Density-matrix conditions for a nine-site piece of the triangular lattice in the attractive Hubbard model

The sites, with one orbital each, lie on a triangular grid:

 1   2       3
   4   5   6   7
     8   9

The 14 nearest-neighbour bonds are 1–2, 4–5–6–7, 8–9, 1–4, 2–4, 2–5, 3–6, 3–7, 4–8, 5–8, 5–9 and 6–9. The Hamiltonian is H = −t Σ hᵢⱼ + U Σ nᵢ↑nᵢ↓, where hᵢⱼ = Σσ (c†ᵢσ cⱼσ + h.c.) hops along a bond. Here t = −1 and U = −4, so energies are in units of |t|.

We bound E₀, the lowest energy of this finite lattice model with six electrons and any spin, by minimizing ⟨H⟩ under conditions that every two-electron density matrix obeys. The dual solutions are verified in interval arithmetic.

Bounds are rounded outwards (lower ones down, upper ones up). Gaps, gains and their percentages come from the printed numbers.

The one-electron levels are −2, −1.791, −1.234, −1, −0.567, −0.183, 1.188, 2.122 and 3.464, so six free electrons close a shell below a gap of 0.234. The best determinant found gives E₀ ≤ −16.232 and a Lanczos vector of spin 0 over 7056 determinants gives E₀ ≤ −17.189, a correlation energy of 0.957.

Averaged over spin rotations and the symmetry (3↔7), the one- and two-electron density matrices have 1218 distinct entries, which fix ⟨H⟩ and are tied by ⟨Σnᵢ⟩ = 6 and ⟨c†c(Σnᵢ − 6)⟩ = 0. Condition D asks for ⟨A†A⟩ ≥ 0 for every combination A of products cc, which gives blocks of 45 singlet and 36 triplet pairs. Alone, it lets all 15 electron pairs take the ground state of two electrons with the one-body terms divided by 5. That energy is at least −4.1289 for a singlet and −0.7582 for a triplet, so E₀ ≥ 15×(−4.1289) = −61.9335. This puts 2.85 electrons in one orbital.

Q does the same for c†c†, and G for c†c less a constant, with 81 charge and 81 spin operators. T1 and T2 ask for ⟨A†A + AA†⟩ ≥ 0 with A made of ccc or of c†cc, in which three-electron terms cancel. Here their terms lie on at most two sites or on one of the 22 connected triples. Symmetry splits the blocks further.

conditions | largest block | seconds | E₀ ≥ | gap/correlation energy
DQ | 37 | 1.1 | −61.718 | 4653%
DG | 65 | 1.6 | −17.474 | 30%
DQG | 65 | 2.1 | −17.467 | 29%
DQG + T1 | 96 | 3.3 | −17.446 | 27%
DQG + T2 terms within a bond | 83 | 2.7 | −17.466 | 29%
DQG + T2 terms on any two sites | 179 | 3.5 | −17.370 | 19%
DQG + T1 + T2 | 296 | 14 | −17.283 | 9.8%

The optima found violate the missing conditions by these lowest eigenvalues, for A with a unit vector of coefficients over distinct products of spin orbitals.

optimum | Q (singlet, triplet) | G (charge, spin) | T1 (spin ½, 3/2) | T2 (spin ½, 3/2)
D | −0.90, −0.88 | −3.1, −5.7 | −1.3, −1.2 | −5.7, −5.7
DQ | imposed | −2.0, −2.1 | −0.42, −0.37 | −2.0, −2.0
DG | −0.043, −0.0054 | imposed | −0.056, −0.0032 | −0.066, −0.036
DQG | imposed | imposed | −0.030, ≥ 0 | −0.052, −0.036
DQG + T1 | imposed | imposed | imposed | −0.038, −0.026

A most violated T2 operator at the DQG optimum has 1%, 56% and 43% of its weight on one, two and three sites. Of the 0.184 that T1 and T2 gain together, T1 alone brings 11% and T2 within bonds 1%. Taking one block out of DQG lowers its unrounded bound by 43.656 for G's spin block, 0.054 for D's singlets, 0.033 for G's charge block, 0.006 for D's triplets and 0.006 for Q's singlets, and by under 0.001 for Q's triplets. Some of the uncertified optimal moments compare with the symmetry-averaged trial state's as follows.

moment | DQ | DQG | all five | trial state
⟨n₁⟩ | 0.487 | 0.243 | 0.245 | 0.213
⟨n₂⟩ | 0.767 | 0.762 | 0.744 | 0.741
⟨n₃⟩ | 0.452 | 0.150 | 0.175 | 0.141
⟨n₄⟩ | 0.803 | 1.150 | 1.181 | 1.238
⟨n₅⟩ | 0.812 | 1.130 | 1.125 | 1.150
⟨n₁↑n₁↓⟩ | 1.194 | 0.082 | 0.078 | 0.063
⟨n₂↑n₂↓⟩ | 1.880 | 0.294 | 0.279 | 0.273
⟨n₃↑n₃↓⟩ | 1.109 | 0.052 | 0.061 | 0.045
⟨n₄↑n₄↓⟩ | 1.960 | 0.469 | 0.477 | 0.500
⟨n₅↑n₅↓⟩ | 1.968 | 0.449 | 0.435 | 0.440
⟨h₁₂⟩ | −0.207 | −0.327 | −0.323 | −0.294
⟨h₁₄⟩ | −0.208 | −0.526 | −0.554 | −0.558
⟨h₂₄⟩ | −0.233 | −0.676 | −0.668 | −0.697
⟨h₂₅⟩ | −0.250 | −0.912 | −0.934 | −0.966
⟨h₃₆⟩ | −0.207 | −0.486 | −0.525 | −0.531
⟨S₁·S₂⟩ | −0.018 | −0.017 | −0.018 | −0.017
⟨S₁·S₄⟩ | −0.018 | −0.025 | −0.027 | −0.029
⟨S₂·S₄⟩ | −0.019 | −0.037 | −0.038 | −0.042
⟨S₂·S₅⟩ | −0.020 | −0.050 | −0.056 | −0.061
natural occupation 2 | 0.973 | 1.761 | 1.735 | 1.748
natural occupation 3 | 0.924 | 1.473 | 1.489 | 1.563
natural occupation 4 | 0.705 | 0.330 | 0.331 | 0.311
natural occupation 5 | 0.679 | 0.285 | 0.289 | 0.283

As U varies, the first three rungs give these lower bounds.

U | best determinant | trial spin | E₀ ≤ | DQ | DG | DQG | last gap/correlation energy
−4 | −16.232 | 0 | −17.189 | −61.718 | −17.474 | −17.467 | 29%
1 | −8.978 | 1 | −9.061 | −9.271 | −9.108 | −9.097 | 43%
2 | −8.204 | 1 | −8.505 | −9.013 | −8.640 | −8.616 | 37%
4 | −7.303 | 1 | −7.817 | −8.778 | −8.144 | −8.099 | 55%
8 | −6.786 | 1 | −7.239 | −8.612 | −7.803 | −7.735 | 109%
16 | −6.774 | 1 | −6.898 | −8.514 | −7.623 | −7.541 | 519%